A Delsarte–Yudin test of the roots of A₃ as a ground state of exp(−r²) on S²

N = 12 classical particles lie on the unit sphere in ℝ³, and r is the chord between two. The energy E sums exp(−r²) over all 66 pairs, and E₀ is its minimum. The candidate is the roots of A₃, normalized.

Bounds are rounded outwards (lower ones down, upper ones up). Unlike other decimals, differences from a bound (also as percentages) use its printed value.

The Coxeter number is 4, so there are 3 × 4 roots. Each has its negative, 2 × 4 − 4 = 4 roots at 60°, as many at 120°, and the rest at 90°.

With t = x·y = 1 − r²/2, a pair has f(t) = exp(2t − 2). The zonal polynomials of S² are P₁ = t, P₂ = (3t² − 1)/2, P₃ = (5t³ − 3t)/2, P₄ = (35t⁴ − 30t² + 3)/8, P₅ = (63t⁵ − 70t³ + 15t)/8, … Decimals are calculated from unrounded values, and then rounded.
t | partners n | f | P₂ | P₃ | P₄ | P₅
−1 | 1 | 0.0183156 | 1 | −1 | 1 | −1
−1/2 | 4 | 0.0497871 | −1/8 | 7/16 | −37/128 | −23/256
0 | 2 | 0.135335 | −1/2 | 0 | 3/8 | 0
1/2 | 4 | 0.367879 | −1/8 | −7/16 | −37/128 | 23/256
So E/N = ½ Σ n f = 0.97983. The candidate's structure factors S_k = 1 + Σ n P_k are S₁ = 0, S₂ = 0, S₃ = 0, S₄ = 7/16, S₅ = 0, so it's a 3-design. Any configuration's S_k are sums of squares, and for h = Σ c_k P_k,
2E/N = 12c₀ − h(1) + Σ n (f − h) + Σ_(k≥1) c_k S_k.
A bound needs h ≤ f and c₁, c₂, … ≥ 0.

Interpolating f at its own −1, −1/2, −1/2, 0, 0, 1/2, 1/2 gives Newton coefficients 0.0183156, 0.0629429, 0.0732626, 0.069782, 0.0424253, 0.0233697, 0.00964968, and h = 0.245194 + 0.395025 P₁ + 0.237255 P₂ + 0.0889101 P₃ + 0.0239396 P₄ + 0.00480561 P₅ + 0.000668376 P₆. It proves E₀/N ≥ 0.97326, and misses the candidate by (c₄S₄ + c₆S₆)/2 ≈ 0.0066.

In an ideal 4-design, the 11 partners would have Σt = −1, Σt² = 3, Σt³ = −1, Σt⁴ = 7/5. Radau quadrature puts them at −1 and the roots of 5t² − 1, that is at −1, −0.4472, 0.4472, with weights 1, 5, 5. Let h touch f nearby. The divided differences of f at −1, −3/7, −3/7, 3/7, 3/7 are
order 0: 0.0183156, 0.0574326, 0.0574326, 0.318907, 0.318907
order 1: 0.0684547, 0.114865, 0.305053, 0.637813
order 2: 0.0812184, 0.221886, 0.38822
order 3: 0.0984671, 0.194057
order 4: 0.066913
Newton's products expand as
t + 1 = 1 + P₁
(t + 1)(t + 3/7) = 16/21 + (10/7) P₁ + (2/3) P₂
(t + 1)(t + 3/7)² = 118/147 + (402/245) P₁ + (26/21) P₂ + (2/5) P₃
(t + 1)(t + 3/7)²(t − 3/7) = 348/1715 + (204/343) P₁ + (36/49) P₂ + (4/7) P₃ + (8/35) P₄
So h = 0.24127 + 0.385844 P₁ + 0.225218 P₂ + 0.0776228 P₃ + 0.0152944 P₄. The slack f − h = (t + 1)(t + 3/7)²(t − 3/7)² f⁽⁵⁾(ξ)/120 is nonnegative, like every derivative of f. Hence E₀/N ≥ (12c₀ − h(1))/2 ≈ (12 × 0.24127 − 0.945249)/2, and
0.97499 ≤ E₀/N ≤ 0.97983.

These bounds differ by 0.00484, which is 1.3% of the 0.370 saved over random positions. Of the slack, 2.2% comes from t = −1/2, 19.4% from t = 0, 9.1% from t = 1/2 and 69.3% from S₄. The candidate is not a ground state: numerical descent reaches a verified E/N ≤ 0.97504, which is below the candidate's E/N by 0.00479, or 99% of the gap. So 0.97499 ≤ E₀/N ≤ 0.97504.

Lower degrees give 0.62 (degree 1, contacts at −0.091), 0.86 (degree 2, contacts at −1, 0.2) and 0.962 (degree 3, contacts at −0.64, 0.39).